Spectral gap of a quantum graph with seven vertices and 14 wires

The wires are AB, AC, AD, AF, AG, BF, BG, CD, CE, CF, DE, DF, EG, FG of length 1. The Hamiltonian is −d²/dx², with ψ continuous and outgoing slopes that add up to zero at each vertex, so λ₁ = 0. Bound the gap λ₂. How far does it rise when two vertices are merged?

Bounds are rounded outwards (lower ones down, upper ones up). Percentages and ratios come from the printed bounds.

No single cut disconnects the graph, so rearrangement compares it with a ring of the same length 14: λ₂ ≥ π²/49 ≥ 0.201.

From above, take ψ linear on each wire, with A = 3, B = 12, C = −8, D = −8, E = −9, F = 3, G = 6.

wire | ℓ | ∫ψ′² | ∫ψ | ∫ψ²
AB | 1 | 81 | 15/2 | 63
AC | 1 | 121 | −5/2 | 49/3
AD | 1 | 121 | −5/2 | 49/3
AF | 1 | 0 | 3 | 9
AG | 1 | 9 | 9/2 | 21
BF | 1 | 81 | 15/2 | 63
BG | 1 | 36 | 9 | 84
CD | 1 | 0 | −8 | 64
CE | 1 | 1 | −17/2 | 217/3
CF | 1 | 121 | −5/2 | 49/3
DE | 1 | 1 | −17/2 | 217/3
DF | 1 | 121 | −5/2 | 49/3
EG | 1 | 225 | −3/2 | 21
FG | 1 | 9 | 9/2 | 21
all | 14 | 927 | −1/2 | 556

With its mean removed, λ₂ ≤ 927/(556 − (−1/2)²/14) = 51912/31135 ≤ 1.668.

On all such functions, ∫ψ′² − 1.5∫ψ² has the diagonal (2.5, 1.5, 2, 2, 1.5, 2.5, 2) and the off-diagonals −1.25 for ℓ = 1. Of its pivots 2.50, 0.875, 0.929, −4.88, 3.74, 3.80, 1.48, one is negative, so these functions' gap exceeds 1.5. The rest of a general ψ vanishes at the vertices, adds its energy without a cross term, and costs at least π². By Cauchy–Schwarz, 1/λ₂ ≤ 1/1.5 + 1/π², so λ₂ ≥ 1.302. Dividing the wires into equal elements, the same two arguments give:

length | nodes | lower | upper | width/upper | time
1 | 7 | 1.42 | 1.67 | 15% | 1 ms
1/2 | 21 | 1.466 | 1.524 | 3.8% | 1 ms
1/4 | 49 | 1.474 | 1.489 | 1.0% | 3 ms
1/8 | 105 | 1.4767 | 1.4802 | 0.24% | 6 ms

On a wire of length ℓ, a solution of energy k² is fixed by its end values, which allows an exact count. The number of levels below k² is Σ⌊kℓ/π⌋ plus the number of negative Gaussian pivots of the vertex matrix with diagonal Σ cot kℓ and off-diagonals −1/sin kℓ.

Here every kℓ is below π, so only the pivots count.

k | pivots, A to G | count
1.2154 | 1.86, 0.500, 0.120, −49.0, 2.10, 2.02, 0.0021 | 1
1.2155 | 1.86, 0.500, 0.119, −49.7, 2.10, 2.02, −0.0015 | 2

The count alone gives 1.47719 ≤ λ₂ ≤ 1.47745, and its lower bound is 7.3 times the first one.

Merging is one constraint, so the new gap lies between λ₂ and λ₃. The same count gives λ₃ ≤ 2.242, and is repeated for seven of the 21 pairs, starting where the trial ψ differs most.

merged | trial ψ at its vertices | new λ₂ ≥ | new λ₂ ≤ | change of midpoint
B with E | 12, −9 | 1.9746 | 1.9748 | +34%
E with G | −9, 6 | 2.0979 | 2.0980 | +42%
A with E | 3, −9 | 1.6576 | 1.6577 | +12%
A with D | 3, −8 | 1.8047 | 1.8048 | +22%
A with B | 3, 12 | 1.6431 | 1.6432 | +11%
A with G | 3, 6 | 1.4956 | 1.4957 | +1.2%
D with E | −8, −9 | 1.4796 | 1.4797 | +0.16%

Among these, the largest rise is 42%, for E with G.